Four-photon Rabi model with a Kerr term: can a converged truncation be trusted?

A doublet (σz = ±1, σ₊ = σ₋† = |↑⟩⟨↓|) couples to an untruncated oscillator a. In units of a's quantum,
H = a†a + σz + 0.018a†²a² + 0.01(a⁴ + a†⁴)(σ₊ + σ₋).
Among the states that H connects to |2,↓⟩ (two quanta), the lowest level seems to settle when a few are kept. Is that plateau the sector's ground energy?

Bounds are rounded outwards (lower ones down, upper ones up).

a⁴σ₊ annihilates |2,↓⟩, and a†⁴σ₊ and a†⁴σ₋ alternately generate |2,↓⟩, |6,↑⟩, |10,↓⟩, |14,↑⟩, |18,↓⟩, …. In this chain d(n) = ⟨n|H|n⟩ and β(n) = ⟨n−1|H|n⟩², counting sites from 0.
|8j+2,↓⟩: d(2j) = (8j+2) − 1 + 0.018(8j+2)(8j+1) = 1.152j² + 8.432j + 1.036, β(2j) = 0.0001(8j+2)(8j+1)(8j)(8j−1).
|8j+6,↑⟩: d(2j+1) = (8j+6) + 1 + 0.018(8j+6)(8j+5) = 1.152j² + 9.584j + 7.54, β(2j+1) = 0.0001(8j+6)(8j+5)(8j+4)(8j+3).
Thus d = 1.036, 7.54, 10.62, 18.276, 22.508, 31.316, 36.7, 46.66, … and β = 0, 0.036, 0.504, 2.4024, 7.344, 17.556, 35.88, 65.772, ….

Cut after sites 1, 2, 3, 4, 6 and 8, the chain gives the upper bounds 1.03046965, 1.03042468, 1.03042401, 1.03042399, 1.03042399 and 1.03042399.

Further along, a flat wave of alternating sign has about this energy:
n | (d(n) + d(n+1))/2 | β(n+1) | β(n+2) | mean d minus both √β
2 | 14.448 | 2.4024 | 7.344 | 10.2
4 | 26.912 | 17.556 | 35.88 | 16.7
10 | 78.128 | 391.644 | 552.72 | 34.8
20 | 209.568 | 5096.532 | 6132.456 | 59.9
40 | 645.248 | 73218.948 | 80604.888 | 90.7
100 | 3334.688 | 2677117.716 | 2784593.064 | 29.8
200 | 12425.088 | 41889243.396 | 42728577.624 | −584
400 | 47885.888 | 662763318.756 | 669397122.744 | −3731
1000 | 292508.288 | 25715390536.836 | 25818290566.104 | −28533

Far out, d grows as 1.152j² and √β as 0.64j². Put the amplitudes 1, −1, … on the 20 sites from n = 2j, which have 19 links between them. The energy is (Σd − 2Σ√β)/20:
j | Σd | Σ√β ≥ | energy ≤
20 | 18519.52 | 7729 | 153.1
100 | 270705.12 | 134314.6 | 103.8
200 | 1000657.12 | 511426.6 | −1109.8
400 | 3842961.12 | 1995250.6 | −7377.0
2000 | 92936593.12 | 48886642.6 | −241834.6
Its leading term is (1.152 − 38·0.64/20)j² ≈ −0.0640j², which tends to −∞. So H has no lower bound in this sector, and 1.03042399 is not a ground-state energy.

Longer cuts give 1.03042399 after site 90, −45.47 after site 150 and −1410 after site 300.